A donor with mass ratio 2: bounding the mean square distance from the axis from both sides by a moment bootstrap

An electron moves at distance r from a charge 1 fixed at the origin, and at distance ρ from the z axis. Its mass is 2 along z and 1 across, so throughout, the z terms of ∇² and of products of gradients are divided by 2. E is the ground-state energy. In the crystal's effective atomic units
  H = −∇²/2 + V, with V = −1/r.
Take it as known from a trial state that E ≤ −0.62071. The trial state's other means are not bounds, however. The task is to bound the mean square distance from the axis in the exact state, without a basis set.

The configurations are 0 ≤ ρ ≤ r. The lowest state is unique and has no nodes, so it is a function of r and ρ. With Δ = ∇²,
  |∇r|² = 1/2 + ρ²/(2r²), |∇ρ|² = 1, ∇r·∇ρ = ρ/r, Δr = 2/r − ρ²/(2r³), Δρ = 1/ρ.
The quantity to bound is the mean of O = ρ². In the trial state, which comes from a large variational calculation, this mean is about 1.53 (computed).

Let ψ be the lowest state, ⟨X⟩ the mean of X with weight |ψ|², and g = ∇ ln ψ. For any function f, ⟨f(H − E)⟩ = 0, which after integrating by parts reads
  ⟨f|g|²/2 + f(V − E) − Δf/4⟩ = 0.
For any vector field Y, integrating by parts gives
  ⟨Y·g + div Y/2⟩ = 0,
where div(h∇v) = ∇h·∇v + hΔv. Here Y and ∇f must stay bounded near the charges, have no jumps, and grow at most like a power, so that no boundary term is left. The bootstrap keeps a few of these identities, forgets that they come from a wave function, and allows any probability distribution of the configuration and of g that satisfies them. The bound is the most extreme mean of any allowed distribution. An identity that this distribution already satisfies can't improve it alone. One that it violates may not either, if other distributions tie with it. To prove a bound, add the identities with multipliers, so that f and Y become sums, and κ multiplies the virial theorem, ⟨|g|²/2 − V′/2⟩ = 0, where V′ is the derivative of V with respect to a dilation, which multiplies each term by its degree in length. Completing the square in g gives
  ⟨f(V − E) − κV′/2 − Δf/4 + div Y/2 − |Y|²/(2(f + κ))⟩ ≤ 0, provided that f ≥ 0 and f + κ ≥ 0.
As f ≥ 0, this stays true with E raised to −0.62071. Call the function in these brackets U. Then if O + U ≥ C everywhere, ⟨O⟩ ≥ C, and if O − U ≤ C everywhere, ⟨O⟩ ≤ C. “Proved” means that this was verified rigorously for all configurations by Bernstein subdivision. Proved bounds are rounded outwards. Limits are for ε → 0⁺, and a vanishing probability can still add to a mean that is large there. The distributions are rounded, so they meet even the kept identities only to within about 3% of their terms.

Each round scans a list of 17 simple identities for single additions, taking each f with its matching Y. It also looks for groups, by adding all the identities up to some degree and, if they gain, dropping the least useful in turn. It sets aside additions that gain too little, are numerically doubtful, or would bring more than 6 new identities or 14 in all. Of the rest it keeps the one with the largest estimate of ln(old gap/new gap)/(n + 1), even if another has a better bound. Here n is the number of identities added, and the gap is to the trial state's mean of O. Any other additions shown are picked afterwards, and only if their bounds are worse and don't nearly tie. The tests on the distributions also come afterwards, and play no part in the choice.

First the lower bound. Start with (1) and (2):
  (1) f = 1: ⟨|g|²⟩/2 − ⟨1/r⟩ − E = 0.
  (2) Y = ∇r: ⟨∇r·g⟩ + ⟨1/r⟩ − ⟨ρ²/r³⟩/4 = 0.
With f = 0.5 and Y = 0.7∇r, ⟨O⟩ ≥ −0.02 is proved.

Round 1. Some of the candidate identities:
  (3) f = r: ⟨r|g|²⟩/2 − ⟨1/r⟩/2 + ⟨ρ²/r³⟩/8 − 1 − E⟨r⟩ = 0.
  (4) The virial theorem, from ⟨[H, G]⟩ = 0 for the generator G of dilations: ⟨|g|²⟩/2 − ⟨1/r⟩/2 = 0.
  (5) f = r²: ⟨r²|g|²⟩/2 − 5/4 − ⟨r⟩ − E⟨r²⟩ = 0.
  (6) Y = r²∇r: ⟨r²∇r·g⟩ + 3⟨r⟩/2 + ⟨ρ²/r⟩/4 = 0.
  (7) Y = r∇r: ⟨r∇r·g⟩ + 5/4 = 0.
  (8) Y = ρ∇ρ: ⟨ρ∇ρ·g⟩ + 1 = 0.
Adding identities to those kept so far would give (computed):
  (5) and (6): ⟨O⟩ ≥ 0.10
  (3) and (7): ⟨O⟩ ≥ 0.10
  (4): no gain (meaning under about 1% of what is left to gain)
  (3), (4) and (8): ⟨O⟩ ≥ 0.56
Keep (3), (4) and (8). Leaving one of them out would give, for example (computed):
  (3) and (4) alone: ⟨O⟩ ≥ 0.14
  (3) and (8) alone: ⟨O⟩ ≥ 0.23
With f = 0.02, Y = 0.7∇r + ρ∇ρ and κ = 1, ⟨O⟩ ≥ 0.54 is proved.

Round 2. Some of the candidate identities:
  (9) f = ρ²: ⟨ρ²|g|²⟩/2 − 1 − ⟨ρ²/r⟩ − E⟨ρ²⟩ = 0.
  (10) Y = ρ²∇r: ⟨ρ²∇r·g⟩ + 2⟨ρ²/r⟩ − ⟨ρ⁴/r³⟩/4 = 0.
Adding identities to those kept so far would give (computed):
  (5) and (6): ⟨O⟩ ≥ 0.71
  (7): no gain
  (5), (6), (7), (9) and (10): ⟨O⟩ ≥ 1.01
  (9) and (10): ⟨O⟩ ≥ 0.65
Keep (5), (6), (7), (9) and (10). Leaving one of them out would give, for example (computed):
  (5), (6), (7) and (9) alone: ⟨O⟩ ≥ 0.96
  (5), (7), (9) and (10) alone: ⟨O⟩ ≥ 0.86
With f = 0.01 + 0.63r + 1.4r² − 1.2ρ², Y = (3 + 4.4r + r² − 0.4ρ²)∇r − 2.13ρ∇ρ and κ = 4, ⟨O⟩ ≥ 0.99 is proved.
One more round was tried, but did not end in a better proved bound.

Now the upper bound. Start with (1) and (2).
No bound is found with these alone, so the search first adds (9) and (10).
With f = 0.2 + 2.2ρ² and Y = (0.3 + 1.26ρ²)∇r, ⟨O⟩ ≤ 2.19 is proved.
The allowed distribution with the largest ⟨O⟩ is about this one (computed), which no wave function has:
  probability 0.82 at r = 0.91, ρ = 0.91 (perpendicular to the axis), with g = −0.664∇r
  probability 0.18 at r = 1/ε, ρ = 0 (far away, along the axis), with g = −1.5∇r
  probability 1.5ε² at r = 1/ε, ρ = 1/ε (far away, perpendicular to the axis), with g = −0.573∇r

Round 1. Some of the candidate identities, tested on this distribution with E = −0.62071:
  (3) as above.
    Here the left side tends to +∞.
  (7) as above.
    Here the left side tends to −∞.
  (8) as above.
    Here the left side is −0.50 + 1.00 ≈ 0.50.
  (4) as above.
    Here the left side is 0.282 − 0.451 ≈ −0.169.
  (5) as above.
    Here the left side tends to +∞.
  (6) as above.
    Here the left side tends to −∞.
Adding identities to those kept so far would give (computed):
  (3) and (7): ⟨O⟩ ≤ 2.03
  (8): ⟨O⟩ ≤ 1.94
  (4): ⟨O⟩ ≤ 2.17
  (5) and (6): ⟨O⟩ ≤ 2.16
Keep (8). With f = 2.7ρ² and Y = 1.9ρ²∇r + 0.9ρ∇ρ, ⟨O⟩ ≤ 1.96 is proved.

Round 2. Some of the candidate identities:
  (11) f = r³: ⟨r³|g|²⟩/2 − 9⟨r⟩/4 − 3⟨ρ²/r⟩/8 − ⟨r²⟩ − E⟨r³⟩ = 0.
  (12) Y = r³∇r: ⟨r³∇r·g⟩ + 7⟨r²⟩/4 + ⟨ρ²⟩/2 = 0.
  (13) Y = rρ∇ρ: ⟨rρ∇ρ·g⟩ + ⟨r⟩ + ⟨ρ²/r⟩/2 = 0.
Adding identities to those kept so far would give (computed):
  (11) and (12): ⟨O⟩ ≤ 1.90
  (5) and (6): no gain
  (3) and (7): no gain
  (4): no gain
  (3), (5), (6) and (13): ⟨O⟩ ≤ 1.68
Keep (3), (5), (6) and (13). Leaving one of them out would give, for example (computed):
  (3), (5) and (6) alone: ⟨O⟩ ≤ 1.89
  (3), (5) and (13) alone: ⟨O⟩ ≤ 1.93
With f = 0.24 − 1.04r + 2.9r² − 0.15ρ² and Y = (−0.18 + 4.4r² + 0.27ρ²)∇r + (0.5ρ − 2.7rρ)∇ρ, ⟨O⟩ ≤ 1.683 is proved.
The allowed distribution with the largest ⟨O⟩ is about this one (computed), which no wave function has:
  probability 0.711 at r = 1.09, ρ = 1.09 (perpendicular to the axis), with g = −2.26∇r + 1.12∇ρ
  probability 0.25 at r = 1.47, ρ = 0.88 (at 37° to the axis), with g = −1.96∇r + 0.628∇ρ
  probability 0.039 at r = 0.08, ρ = 0.08 (perpendicular to the axis), with g = 0.861∇r − 0.13∇ρ
  probability 0.64ε² at r = 1/ε, ρ = 1/ε (far away, perpendicular to the axis), with g = −1.7∇r + 0.982∇ρ

Round 3. Some of the candidate identities, tested on this distribution with E = −0.62071:
  (14) f = rρ²: ⟨rρ²|g|²⟩/2 − ⟨r⟩ − 3⟨ρ²/r⟩/2 + ⟨ρ⁴/r³⟩/8 − ⟨ρ²⟩ − E⟨rρ²⟩ = 0.
    Here the left side tends to +∞.
  (4) as above.
    Here the left side is 0.664 − 0.655 ≈ 0.009.
  (15) Y = rρ²∇r: ⟨rρ²∇r·g⟩ + 9⟨ρ²⟩/4 = 0.
    Here the left side tends to −∞.
  (7) as above.
    Here the left side is −1.23 + 1.25 ≈ 0.02.
Adding identities to those kept so far would give (computed):
  (4): ⟨O⟩ ≤ 1.671
  (14) and (15): ⟨O⟩ ≤ 1.597
  (7): ⟨O⟩ ≤ 1.671
Keep (14) and (15). Leaving one of them out would give, for example (computed):
  (14) alone: ⟨O⟩ ≤ 1.631
With f = 0.04 − 0.26r + 2.412r² − 0.715ρ² + 0.36rρ² and Y = (−0.07 + 3.8r² + 0.26ρ² + 0.4rρ²)∇r + (0.34ρ − 2.6rρ)∇ρ, ⟨O⟩ ≤ 1.598 is proved.
The allowed distribution with the largest ⟨O⟩ is about this one (computed), which no wave function has:
  probability 0.424 at r = 0.71, ρ = 0.71 (perpendicular to the axis), with g = −2.52∇r + 1.27∇ρ
  probability 0.4 at r = 1.15, ρ = 0.78 (at 43° to the axis), with g = −1.96∇r + 0.752∇ρ
  probability 0.16 at r = 2.66, ρ = 2.66 (perpendicular to the axis), with g = −2∇r + 0.965∇ρ
  probability 0.016 at r = 0.05, ρ = 0.05 (perpendicular to the axis), with g = 1.91∇r − 0.34∇ρ
  probability 0.1ε² at r = 1/ε, ρ = 0 (far away, along the axis), with g = −1.58∇r

Round 4. Some of the candidate identities, tested on this distribution with E = −0.62071:
  (4) as above.
    Here the left side is 0.711 − 0.663 ≈ 0.048.
  (16) Y = ρ³∇ρ: ⟨ρ³∇ρ·g⟩ + 2⟨ρ²⟩ = 0.
    Here the left side is −3.42 + 3.18 ≈ −0.24.
  (7) as above.
    Here the left side is −1.24 + 1.25 ≈ 0.01.
  (11) as above.
    Here the left side tends to +∞.
  (12) as above.
    Here the left side tends to −∞.
Adding identities to those kept so far would give (computed):
  (4): ⟨O⟩ ≤ 1.594
  (16): ⟨O⟩ ≤ 1.541
  (7): no gain
  (11) and (12): ⟨O⟩ ≤ 1.577
Keep (16). With f = 0.002 − 0.01r + 1.587r² − 0.426ρ² + 0.65rρ² and Y = (−0.002 + 2.5r² + 0.323ρ² + 1.024rρ²)∇r + (−1.48rρ − 0.3ρ³)∇ρ, ⟨O⟩ ≤ 1.5416 is proved.

Together, 0.99 ≤ ⟨O⟩ ≤ 1.5416.